The transverse-field Ising model on a polyhedron of 10 triangles and 4 quadrilaterals, at Γ = 0.5

With Pauli matrices on 11 sites, H = C − Γ Σ Xᵢ and C = Σ J ZᵢZⱼ over 23 bonds:
J = −1 on the path 1–2–…–11, 1–4, 1–10, 2–11, 3–5, 3–6, 4–8, 5–7, 5–8, 6–9, 6–11, 7–9, 8–10, 9–11
Bound the lowest energy E₀.

Bounds are rounded outwards (lower ones down, upper ones up), and the values g(b) are rounded down before they are summed. Errors come from the printed bounds.

C is least, −23, in 2 configurations, such as all up. So −23 − 11×0.5 = −28.5 ≤ E₀ ≤ −23. Give each site half of its bonds' energy, of size at most ½Σ|J|. Xᵢ anticommutes with that, so E₀ ≥ −2×√(0.5² + 1.5²) − 5×√(0.5² + 2²) − 4×√(0.5² + 2.5²) ≥ −23.669.

No off-diagonal element is positive, so E₀ ≥ min Hψ/ψ over configurations, for any ψ > 0 (Barta). Take ψ = r^(C/2) with r = 0.56. If flipping site i raises C by 2bᵢ, then Hψ/ψ = Σ g(bᵢ) with g(b) = −b/2 − 0.5×0.56ᵇ, which is at least −2.528 at b = 5, −2.05 at 4, −1.588 at 3, −1.157 at 2, −0.78 at 1, −0.5 at 0, −0.393 at −1, −0.595 at −2, −1.348 at −3, −3.085 at −4, −6.579 at −5. The worst configuration at each value of C:
C | configurations | down spins of the worst | Hψ/ψ
−23 | 2 | {} | 4g(5) + 5g(4) + 2g(3) ≥ −23.538
−17 | 4 | {1} | 4g(5) + 3g(4) + 2g(2) + g(1) + g(−3) ≥ −20.704
−15 | 12 | {3} | 2g(5) + 3g(4) + 3g(3) + g(2) + g(1) + g(−4) ≥ −20.992
−13 | 16 | {5} | g(5) + 2g(4) + 4g(3) + 3g(2) + g(−5) ≥ −23.03
−11 | 16 | {3,4} | g(5) + 3g(4) + 2g(3) + 3g(1) + 2g(−2) ≥ −15.384
−9 | 56 | {1,3} | 2g(5) + 2g(4) + 2g(3) + g(2) + g(0) + g(−1) + g(−3) + g(−4) ≥ −18.815
−7 | 128 | {2,6} | g(5) + 2g(4) + 2g(3) + g(2) + g(1) + 2g(0) + g(−3) + g(−5) ≥ −20.668
−5 | 176 | {4,6} | g(4) + 3g(3) + 2g(2) + 2g(1) + g(0) + g(−4) + g(−5) ≥ −20.852
−3 | 212 | {6,8} | 2g(3) + 4g(2) + 2g(1) + g(0) + 2g(−5) ≥ −23.022
−1 | 308 | {2,4,10} | g(5) + g(4) + 2g(3) + g(1) + 2g(0) + 2g(−3) + 2g(−4) ≥ −18.4
1 | 372 | {2,4,6} | g(4) + 2g(3) + g(2) + g(1) + g(0) + g(−1) + g(−2) + g(−3) + g(−4) + g(−5) ≥ −19.663
3 | 336 | {1,6,8} | 2g(2) + 3g(1) + 3g(0) + g(−3) + 2g(−5) ≥ −20.66
5 | 248 | {1,2,6,8} | 2g(1) + 5g(0) + 2g(−1) + 2g(−5) ≥ −18.004
7 | 112 | {2,4,7,10} | g(3) + 2g(1) + 2g(0) + g(−1) + 2g(−3) + 3g(−4) ≥ −16.492
9 | 30 | {2,4,6,10} | g(2) + 3g(1) + 2g(−2) + 2g(−3) + 2g(−4) + g(−5) ≥ −20.132
11 | 16 | {2,4,5,6,10} | g(1) + g(0) + 2g(−1) + 2g(−2) + 3g(−3) + 2g(−4) ≥ −13.47
13 | 4 | {2,4,6,7,10} | 3g(−1) + 3g(−2) + 3g(−3) + 2g(−4) ≥ −13.178
So Barta's bound is E₀ ≥ −23.538.

The eigenvector certifies −23.33994 ≤ E₀ ≤ −23.33993. It has mean X ≈ 0.12, and weight ≈ 0.96 on the 2 minima of C. Optimized Barta and Rayleigh bounds, with sizes counted after symmetry, and errors from that upper end relative to the 0.33993 that it gains below −23:
  log ψ ∝ C (1 parameter): −23.521 (53%) and −23.267 (21%)
  a weight per bond (8 parameters, 0.1 s): −23.431 (27%) and −23.296 (13%)
  + ZᵢZⱼ at distance 2 (17 parameters): −23.352 (3.6%) and −23.3328 (2.1%)
  + all ZᵢZⱼ (20 parameters): −23.3480 (2.4%) and −23.3342 (1.7%)
  + any function of each bᵢ (31 parameters, 0.5 s): −23.34020 (0.079%) and −23.33979 (0.041%)
Minimizing ⟨H⟩ subject only to ⟨O†O⟩ ≥ 0 needs no enumeration. It gives −23.386 (14%; 65 moments) with O spanned by 1 and single Paulis, −23.386 (14%; 170 moments) with bond ZZ too and −23.34021 (0.082%; 1262 moments, 2 s) with all bond strings.

The two simple lower bounds at other fields, each retuned:
Γ | anticommutation ≥ | r | Barta ≥ | E₀ ≤
0.25 | −23.17 | 0.482 | −23.15 | −23.08
1 | −25.56 | 0.652 | −24.93 | −24.36
3 | −40.36 | 0.8377 | −38.87 | −36.05
10 | −112.45 | 0.9495 | −111.63 | −110.62